Weighted Anderson clusters for the spin-½ Heisenberg ladder with unequal legs, and with ring exchange

Each cell n ∈ ℤ has spins aₙ and bₙ of length ½ (ħ = 1), and

H = Σₙ [aₙ·aₙ₊₁ + 1.5 bₙ·bₙ₊₁ + 0.5 aₙ·bₙ + 0.2 R(aₙ, bₙ, bₙ₊₁, aₙ₊₁)],

where R is the cyclic permutation of four spins plus its inverse. Bound the ground-state energy per cell, e, by sharing each coupling among its copies in a finite cluster, equally and then optimally.

Gaps come from the printed, rounded bounds.

If the translates of K add up to H, then e is at least K's lowest level. All bounds are verified and rounded outwards. On the consecutive sites a₁, b₁, a₂, b₂ (written a₁…b₂), equal shares give

K = a₁·a₂ + (3/2) b₁·b₂ + (1/4) (a₁·b₁ + a₂·b₂) + (1/5) R(a₁, b₁, b₂, a₂).

For total spin 0, with a₁ + b₁ of length 0 or 1, the matrix is [[−7/40, −17√3/40], [−17√3/40, −53/40]]. The sectors of K begin at −(15 + √349)/20 ≈ −1.6841 for total spin 0 (2 multiplets), −1.235 for 1 (3) and 1.15 for 2 (1). So e ≥ −1.685.

On b₁…b₃, equal shares give

K = a₂·a₃ + (3/4) (b₁·b₂ + b₂·b₃) + (1/4) (a₂·b₂ + a₃·b₃) + (1/5) R(a₂, b₂, b₃, a₃).

The sectors of K begin at −1.5123 for total spin ½ (5 multiplets), −0.908 for 3/2 (4) and 1.15 for 5/2 (1). So e ≥ −1.513.

The lowest multiplet has ⟨b₁·b₂⟩ = −0.68 and ⟨b₂·b₃⟩ = −0.19; ⟨a₂·b₂⟩ = −0.06 and ⟨a₃·b₃⟩ = −0.11. To first order, moving part of a positive coupling to a copy with a higher mean raises the level. Optimizing and rounding gives

K = a₂·a₃ + 0.5 b₁·b₂ + b₂·b₃ + 0.25 a₂·b₂ + 0.25 a₃·b₃ + 0.2 R(a₂, b₂, b₃, a₃).

The sectors of K begin at −1.4414 for total spin ½, −0.986 for 3/2 and 1.15 for 5/2. So e ≥ −1.442. This cluster's −1.441 in the table below uses the shares before rounding.

Matrix-product states of bond dimension χ give e ≤ −0.979 (χ = 2), −1.128 (χ = 4), −1.157 (χ = 8), −1.163 (χ = 16) and −1.165 (χ = 32 to 48). For 13 of the 21 clusters tried, picked by their results, the table has the lower bound with equal shares, that level's total spin, and the bound with optimized shares. A gap is the distance to −1.165 as a fraction of that bound's depth below the infinite-temperature energy of 0.05.

cluster | spins | states | equal shares | total spin | gap | optimized | gap | time
a₁…b₂ | 4 | 16 | −1.685 | 0 | 43% | −1.685 | 43% | 0.01 s
b₁…b₃ | 5 | 32 | −1.513 | ½ | 29% | −1.441 | 23% | 0.02 s
b₁…a₄ | 6 | 64 | −1.363 | 1 | 16% | −1.319 | 13% | 0.02 s
b₁…b₄ | 7 | 128 | −1.355 | ½ | 16% | −1.294 | 11% | 0.04 s
a₁…b₄ | 8 | 256 | −1.303 | 0 | 11% | −1.258 | 7.7% | 0.2 s
b₁…b₅ | 9 | 512 | −1.299 | ½ | 11% | −1.237 | 5.9% | 0.3 s
b₁…a₆ | 10 | 1024 | −1.284 | 1 | 9.8% | −1.224 | 4.9% | 0.5 s
b₁…b₆ | 11 | 2048 | −1.275 | ½ | 9.1% | −1.214 | 4.0% | 1 s
a₁…b₆ | 12 | 4096 | −1.249 | 0 | 6.9% | −1.208 | 3.5% | 7 s
b₁…a₇ | 12 | 4096 | −1.319 | 0 | 13% | −1.214 | 4.0% | 4 s
b₁…b₇ | 13 | 8192 | −1.253 | ½ | 7.2% | −1.200 | 2.9% | 5 s
a₁…b₇ | 14 | 16384 | −1.234 | 0 | 5.7% | −1.197 (unconverged) | 2.6% | 19 s
b₁…a₈ | 14 | 16384 | −1.253 | 1 | 7.2% | −1.196 | 2.6% | 12 s

So −1.196 ≤ e ≤ −1.165. The lower bound comes from the row b₁…a₈, by a separate certificate that is not printed. Optimized, b₁…a₆ already beats the −1.234 of 14 spins with equal shares. On b₁…b₆ optimizing gains 0.061. With the rest kept equal, reweighting aₙ·aₙ₊₁ alone recovers 32% of the unrounded gain; bₙ·bₙ₊₁ alone, 66%; aₙ·bₙ alone, 4%; R(aₙ, bₙ, bₙ₊₁, aₙ₊₁) alone, 0.6% (separate gains need not add up).

On b₁…a₈, the rounded shares below, listed from left to right, prove e ≥ −1.197. This cluster's −1.196 in the table above uses the shares before rounding. At the optimum, some state of the lowest level gives all copies of a term one mean. The means are uncertified.

term | copies' means at equal shares | new shares | common mean at the optimum | trial state
aₙ·aₙ₊₁ | −0.56, −0.31, −0.38, −0.47, −0.22, −0.65 | 0.1, 0.21, 0.29, 0.23, 0.13, 0.04 | −0.419 | −0.411
bₙ·bₙ₊₁ | −0.64, −0.25, −0.47, −0.40, −0.31, −0.57 | 0.06, 0.21, 0.37, 0.43, 0.31, 0.12 | −0.427 | −0.416
aₙ·bₙ | −0.13, −0.15, −0.14, −0.16, −0.13, −0.14 | 0.02, 0.09, 0.15, 0.14, 0.09, 0.01 | −0.141 | −0.144
R(aₙ, bₙ, bₙ₊₁, aₙ₊₁) | −0.41, −0.43, −0.42, −0.42, −0.47 | 0.03, 0.05, 0.05, 0.05, 0.02 | −0.326 | −0.298

Periodic rings have the uncertified energies per cell −1.2063 for 6 cells (below [−1.196, −1.165]), −1.1177 for 7 (above) and −1.1881 for 8 (inside).

With coupling J on R(aₙ, bₙ, bₙ₊₁, aₙ₊₁), the cluster b₁…b₃ has these rounded best shares. The upper bounds use χ ≤ 16.

J | equal-share bound | shares of bₙ·bₙ₊₁ | aₙ·bₙ | e ≥ | e ≤
0.1 | −1.484 | 0.6, 0.9 | 0.3, 0.2 | −1.467 | −1.151
0.3 | −1.608 | 0.4, 1.1 | 0.3, 0.2 | −1.472 | −1.209
0.4 | −1.746 | 0.25, 1.25 | 0.25, 0.25 | −1.581 | −1.284
0.6 | −2.081 | 0.25, 1.25 | 0.25, 0.25 | −1.962 | −1.500